Gap of a valence-bond solid of spins 3/2 and 5/2

An infinite chain repeats the sites A, B, C, D, of spins 3/2, 3/2, 5/2, 5/2. H = Σhᵢ has 2P(3) on AB, 3P(3) + 3P(4) on BC, P(3) + P(4) + P(5) on CD and 4P(3) + 4P(4) on DA, where P(J) projects two neighbours on total spin J. Bound the bulk gap Δ.

All bounds are rounded outwards (lower ones down, upper ones up). The percentage width comes from the printed bounds, as does the percentage after “at least”, which is rounded down.

The ground state Ω has n = 1, 2, 3, 2 spin-½ singlets on AB, BC, CD, DA, which caps J at 2, 2, 2, 2, and is unique by the AKLT argument. With x = Sᵢ·Sᵢ₊₁:
AB: J = 0, 1, 2, 3 has x = −15/4, −11/4, −3/4, 9/4, so h = (4x + 15)(4x + 11)(4x + 3)/2880
BC: J = 1, 2, 3, 4 has x = −21/4, −13/4, −1/4, 15/4, so h = −(4x + 21)(4x + 13)(x − 5)/420
CD: J = 0, 1, 2, 3, 4, 5 has x = −35/4, −31/4, −23/4, −11/4, 5/4, 25/4, so h = (4x + 35)(4x + 31)(4x + 23)(48x² − 408x + 755)/12902400
DA: J = 1, 2, 3, 4 has x = −21/4, −13/4, −1/4, 15/4, so h = −(4x + 21)(4x + 13)(x − 5)/315

Upper bounds. The single mode ΣuᵢSᵢᶻΩ is orthogonal to Ω. Sᵢᶻ raises a bond's total spin J by at most 1, so the bond costs K|uᵢ − uᵢ₊₁|², with K the product of the top J's probability, the mean squared matrix element and the first penalty. Correlations are ⟨SᵢᶻSⱼᶻ⟩ = (Sᵢ+1)(Sⱼ+1)/3 times −n/(n+2) for each bond between.
bond | J: probability | squared element | K | −n/(n+2)
AB | 0: 1/6, 1: 5/12, 2: 5/12 | 2 → 3: 7/20 | 7/24 | −1/3
BC | 1: 9/16, 2: 7/16 | 2 → 3: 32/45 | 14/15 | −1/2
CD | 0: 2/9, 1: 7/15, 2: 14/45 | 2 → 3: 27/20 | 21/50 | −3/5
DA | 1: 9/16, 2: 7/16 | 2 → 3: 32/45 | 56/45 | −1/2
For uᵢ = (−1)ⁱ a cell has energy 5201/450 and squared norm 5254/171, so Δ ≤ 0.377. Multiplying uᵢ by 1, 0, −6, −5 on A, B, C, D changes these to 188321/1800 and 39469/114, so Δ ≤ 0.303. Optimizing a plane wave that alters Ω's matrix-product tensors on 1, 2, 3 sites (24, 98, 422 parameters, 0.7 s) gives Δ ≤ 0.242, 0.211, 0.207 at a phase per cell of 0. On 2 sites, waves with Sᶻ = 0, 1, 2 give 0.211, 0.211, 0.631.

On three sites the penalized spins of the two bonds overlap by 6j symbols. The lowest sectors of h₁ + h₂ with several states in which both bonds can be penalized:
sites | total spin | bond spins | overlaps | least nonzero level
ABC | 3/2 | 3 × 3 | [[1/5]] | 9/5
ABC | 5/2 | 3 × 3,4 | [[9/20,√7/28]] | (E − 3)(175E² − 875E + 828) = 0, E = 1.268
ABC | 7/2 | 3 × 3,4 | [[√2/2,1/√14]] | (E − 3)(7E² − 35E + 18) = 0, E = (35 − √721)/14
BCD | 3/2 | 3,4 × 3 | [[9/20], [√7/28]] | (E − 3)(175E² − 700E + 414) = 0, E = (70 − √2002)/35
BCD | 5/2 | 3,4 × 3,4 | [[7/10,√21/14], [√21/14,1/14]] | 1225E⁴ − 9800E³ + 24343E² − 18972E + 3240 = 0, E = 0.2353
BCD | 7/2 | 3,4 × 3,4,5 | [[7√2/24,17√42/168,√22/24], [5√462/168,3√22/56,1/√672]] | (E − 1)(E − 4)(98E² − 392E + 261) = 0, E = (28 − √262)/14
CDA | 3/2 | 3 × 3,4 | [[9/20,√7/28]] | (E − 4)(175E² − 875E + 552) = 0, E = 0.7405
CDA | 5/2 | 3,4 × 3,4 | [[7/10,√21/14], [√21/14,1/14]] | 1225E⁴ − 12250E³ + 36949E² − 31620E + 5760 = 0, E = 0.2486
CDA | 7/2 | 3,4,5 × 3,4 | [[7√2/24,5√462/168], [17√42/168,3√22/56], [√22/24,1/√672]] | 6/7
DAB | 3/2 | 3 × 3 | [[1/5]] | 25E² − 150E + 192 = 0, E = (15 − √33)/5
DAB | 5/2 | 3,4 × 3 | [[9/20], [√7/28]] | (E − 4)(175E² − 1050E + 1104) = 0, E = 1.359
DAB | 7/2 | 3,4 × 3 | [[√2/2], [1/√14]] | (E − 4)(7E² − 42E + 24) = 0, E = (21 − √273)/7
Over all sectors, listed or not, the nonzero levels are at least 0.582 on ABC; 0.2352 on BCD; 0.2485 on CDA; 0.6396 on DAB. As H² ≥ Σ(hᵢ + hᵢ₊₁)² − Σhᵢ², and h² is at most its largest weight times h, H² ≥ γH holds with γ, set by DA, equal to 0.2485 + 0.6396 − 4, which is not positive.

Lower bounds. Let εₘ be the least nonzero level of m consecutive terms with open ends. Terms more than 1 apart commute, so their products are ≥ 0, and ‖h‖ ≤ 4. Squaring the block and adding its translates, as Knabe did, then gives Δ ≥ (mεₘ − 4)/(m − 1), which no length below makes positive. More flexibly, a semidefinite program makes Σᵢⱼhᵢhⱼ/(m − |i − j|) − γΣhᵢ/m + Y⊗1 − 1⊗Y ≥ 0 on the block, where Y acts on the excited states of m − 1 terms, within each total spin. Over all translates Y cancels and only distant products are missing, so H² ≥ γH and Δ ≥ γ.
m | largest matrix | εₘ ≥ | its total spin and sites | unknowns in Y | γ | seconds
2 | 4 | 0.2352 | 5/2, BCD | 8 | fails (≈ −1.2) | 0.08
3 | 15 | 0.1953 | 1, BCDA | 114 | 0.0167 | 0.4
4 | 68 | 0.2146 | 1/2, ABCDA | 1743 | 0.173 | 3
5 | 328 | 0.2162 | 3, BCDABC | – | not run | 0.8

What mattered at m = 4. Each version of that inequality is limited by a worst block state (uncertified), whose products at distance 0, 1, … add up to about the best γ, in units of its energy. With Y = 0 it has 10, 16, 65, 9% of its energy on successive terms, whereas Y forces equal shares, on average over where the block starts.
version | % of its energy in the leading parts of h | products by distance | γ
Y = 0 | CD(3): 61, BC(3): 15, AB(3): 10, DA(3): 8, the rest: 6 | 1.696, −2.100, 0.252, 0.006 | none
no products beyond distance 1 | CD(3): 42, AB(3): 24, DA(3): 14, BC(3): 13, the rest: 7 | 1.995, −2.300 | none
full | CD(3): 66, BC(3): 11, AB(3): 11, DA(3): 9, the rest: 3 | 1.637, −1.680, 0.207, 0.009 | 0.173

So 0.173 ≤ Δ ≤ 0.207, a width of 16% of the upper bound. The bound from the best explicit u above is too high by at least 46%.